⁵⁹Cu in the p3/2–f5/2–p1/2–g9/2 shell model with a quadrupole force

⁵⁹Cu is modelled as one proton and two neutrons outside an inert ⁵⁶Ni core, in the finite basis of the orbits 1p3/2, 0f5/2, 1p1/2 and 0g9/2 at ε = 0, 0.8, 1.1 and 3.5 MeV. They interact only through the force −0.05 MeV·(r₁r₂/b²)² P₂(cos θ₁₂) between distinct nucleons, for oscillator orbitals of length b. Bound the ground-state energy E, the lowest of 528 levels.

Bounds are rounded outwards (lower ones down, upper ones up). Gaps come from the printed numbers.

Some diagonal elements of the interaction V, in MeV:
p3/2–p3/2, J = 0…3: −0.203, −0.041, 0.121, −0.041
p3/2–f5/2, J = 1…4: −0.174, 0.050, 0.101, −0.075 (T = 0) and −0.150, −0.004, 0.154, −0.041 (T = 1)
f5/2–f5/2, J = 0…5: −0.231, −0.152, −0.023, 0.096, 0.116, −0.083
Between J = 0 pairs in p3/2, f5/2, p1/2, g9/2, V ≈ [−0.203, −0.049, −0.286, 0; −0.049, −0.231, −0.242, 0; −0.286, −0.242, 0, 0; 0, 0, 0, −0.367].

Average over all determinants of protons (p3/2)¹, neutrons (p3/2)². Pair counts times means of the unrounded V, isospin 0 then 1, are 1.25·(−0.041) + 1.75·0.068 for p3/2–p3/2. With Σε = 0, this centroid gives E ≤ 0.07.

H is the sum over 3 pairs of V + (ε₁ + ε₂)/2, whose lowest eigenvalues, with their (J, T), are at least −0.275 (0⁺, 1), −0.189 (1⁺, 0), −0.051 (3⁺, 0) and 0.030 (2⁺, 1). So E ≥ 3·(−0.275) ≥ −0.83.

Minimizing ⟨H⟩ over two-body density matrices that obey necessary conditions gives a lower bound. Coupled to good angular momentum, the matrix has 133 entries, with ⟨T²⟩ ≥ 3/4. D, Q and G require ⟨O†O⟩ ≥ 0 for O = aa, a†a† and a†a, and T1 and T2 require ⟨O†O + OO†⟩ ≥ 0 for a†a†a† and a†a†a, in blocks labelled by the rank, parity and isospin of O. Where a row's optimum clearly violates a block not yet imposed, one is named.
conditions | blocks, largest size | E ≥ | gap | violated eigenvalue | time
D | 26, 6 | −0.83 | 88% | G(1⁺, 0): −0.35 | 40 ms
DQ | 52, 6 | −0.83 | 88% | G(1⁺, 0): −0.35 | 0.1 s
DG | 58, 9 | −0.53 | 25% | T2(3/2⁻, 1/2): −0.023 | 0.2 s
DQG | 84, 9 | −0.53 | 25% | T2(3/2⁻, 1/2): −0.023 | 0.2 s
+T1 | 130, 34 | −0.53 | 25% | T2(3/2⁻, 1/2): −0.023 | 0.9 s
+T2 | 181, 102 | −0.52 | 23% | – | 11 s
From above, Hartree–Fock (0.2 s) gives −0.17 and diagonalization in the better parity sector (284 states, 20 ms) gives −0.41. So −0.52 ≤ E ≤ −0.41 MeV, with the lower bound from the +T2 row, whose own certificate isn't printed. Gaps to that upper bound are shares of 0.48 MeV, the trial state's gain below the centroid.

In the trial state, the DQG certificate's squares make up its gap of 0.12 MeV (G 82%, D 18%). Of its 32 G blocks, these matter most. Listed, from unrounded values, are the lowest eigenvalue at the DQ optimum, the MeV lost if the block is dropped, and its squares' value in the trial state.
block | eigenvalue | loss | value
(1⁺, 0) | −0.35 | 0.18 | 0.06
(3⁺, 0) | −0.35 | 0.012 | 0.03

The orbits' occupations (uncertified), and the number of pairs in the fullest J = 0 isotriplet, with I the total spin:
optimum | p3/2 | f5/2 | p1/2 | g9/2 | pairs | ⟨I²⟩
DQ | 2.81 | 0.04 | 0.15 | <0.001 | 3.00 | −11.0
DQG | 2.86 | 0.03 | 0.10 | <0.001 | 1.67 | 0.8
+T1 | 2.86 | 0.03 | 0.10 | <0.001 | 1.67 | 0.8
+T2 | 2.86 | 0.03 | 0.10 | <0.001 | 1.62 | 0.3
Hartree–Fock | 2.93 | 0.02 | 0.06 | 0 | 0.71 | 7.0
diagonalization | 2.87 | 0.03 | 0.10 | 0 | 1.16 | 3.8
The +T2 optimum is still no state, as an odd number of nucleons has ⟨I²⟩ ≥ 3/4.

The lowest level of each of these spins, with the same H, has these two lower bounds and upper bound:
I | DQG | +T2 | E ≤
1/2 | −0.53 | −0.52 | −0.15
3/2 | −0.51 | −0.48 | −0.41
5/2 | −0.37 | −0.32 | 0.04
7/2 | −0.12 | −0.08 | 0.04
9/2 | 0.22 | 0.24 | 0.77
11/2 | 0.63 | 0.63 | 0.65
13/2 | 1.40 | 1.40 | 1.41
These figures can't order I = 1/2 against I = 3/2. Above the I = 3/2 level, I = 5/2 lies at 0.09 to 0.52, I = 7/2 lies at 0.33 to 0.52 and I = 11/2 lies at 1.04 to 1.13 MeV, and I = 9/2 and 13/2 lie above it too.